The ground-state spin of V₁₁ as a ring of 10 with one edge capped

All 11 sites are V⁴⁺ (s = 1/2). H = Σ J Sᵢ·Sⱼ over 12 bonds (model values, cm⁻¹):
J = 60 on 1–11, 2–11
J = 20 on 1–2, 1–10, 2–3, 3–4, 4–5, 5–6, 6–7, 7–8, 8–9, 9–10
Without diagonalizing, which total spin from 1/2 to 11/2 has the least energy E(S)? M is the total Sᶻ.

Bounds are rounded outwards (lower ones down, upper ones up) unless marked “about”. Differences and the percentage come from the printed bounds.

Lieb–Mattis fails on the loop 1–2–11–1, with its 3 antiferromagnetic bonds. A best collinear state turns 3, 5, 7, 9, 11 down and frustrates 1–2, 1–10, for an energy −80 + 2×10 = −60 and |M| = 1/2. A matrix-product state certifies E(1/2) ≤ −128.08. Any sector with a lower bound above that is out.

Split H − 40M into solvable pieces, whose minima add up to a lower bound. S(A) sums the spins on the sites A, and a ⊗ b → c gives the sizes of two spins and of their sum. M′ is a piece's own M:
  20 S₁·S₁₀ − 20M′ is least at 1/2 ⊗ 1/2 → 0: 20×(−0.75) − 20×0 = −15; likewise S₂·S₃
  20 S₁·S₁₁ − 20M′ is least at 1/2 ⊗ 1/2 → 0: 20×(−0.75) − 20×0 = −15; likewise S₂·S₁₁
  20 S₃·S₄ − 20M′ is least at 1/2 ⊗ 1/2 → 0: 20×(−0.75) − 20×0 = −15; likewise S₉·S₁₀
  20 S₄·S₅ − 20M′ is least at 1/2 ⊗ 1/2 → 0: 20×(−0.75) − 20×0 = −15; likewise S₈·S₉
  20 S₅·S₆ − 20M′ is least at 1/2 ⊗ 1/2 → 0: 20×(−0.75) − 20×0 = −15; likewise S₇·S₈
  20 S₆·S₇ − 20M′ is least at 1/2 ⊗ 1/2 → 0: 20×(−0.75) − 20×0 = −15
  20 S₁₁·S(1,2) is least at 1/2 ⊗ 1 → 1/2: 20×(−1) = −20
  10 S(1,2,11)² is least at spin 1/2: 10×0.75 = 7.5
Bonds in several pieces get their full J: 3×20 = 60 on 1–11 (and bonds equivalent by symmetry). The pieces' fields total 2×20 = 40 on every site. Subtract the squares' s(s+1) terms, 22.5. The sum is −2×15 − 2×15 − 2×15 − 2×15 − 2×15 − 15 − 20 + 7.5 − 22.5 = −200, so at M = S, E(S) ≥ −200 + 40S. That reaches −128.08 at S ≈ 1.80, and excludes S ≥ 5/2.

A moment bound minimizes ⟨H⟩ requiring only ⟨O†O⟩ ≥ 0 for spin polynomials O of a given degree (at degree 3, scalars and vectors on connected sites), and that S² acts as S(S+1) in the moments used. Optimality adds two facts about a sector's lowest state: ⟨[H, Sᵢ·Sⱼ×Sₖ]⟩ = 0, and ⟨[O, [H, O]]⟩ ≥ 0 for O = Σ c Sᵢ·Sⱼ. Certified bounds on E(S) (costs are for S = 1/2):
S | multiplets | degree 1 (30 moments, <0.1 s) ≥ | degree 2 (540, 0.3 s) ≥ | + optimality (540, 0.5 s) ≥ | + degree 3 (873, 0.8 s) ≥ | trial ≤
1/2 | 132 | −200.23 | −129.36 | −129.15 | −128.48 | −128.08
3/2 | 165 | −188.03 | −117.06 | −116.19 | −114.73 | −113.49
The spins not listed are already excluded.

Degree 1 removes none; degree 2 removes S = 3/2. E(1/2) is enclosed to 0.4 cm⁻¹ (0.31% of 128.08). So the ground state has S = 1/2, as the collinear state suggests. The lowest level of another spin lies between −114.73 + 128.08 = 13.35 and −113.49 + 128.48 = 14.99 cm⁻¹ higher. In H − hM, no higher spin crosses before h = 13.35 cm⁻¹, about 14 T at g = 2 (0.9337 cm⁻¹ per tesla).

Uncertified, symmetrized ⟨Sᵢ·Sⱼ⟩ at S = 1/2 in the last relaxation (trial state in brackets), for one bond of each symmetry class: 0.22 (0.23) on 1–2, −0.31 (−0.29) on 1–10, −0.48 (−0.48) on 1–11, −0.53 (−0.57) on 3–4, −0.33 (−0.27) on 4–5, −0.54 (−0.60) on 5–6, −0.32 (−0.25) on 6–7.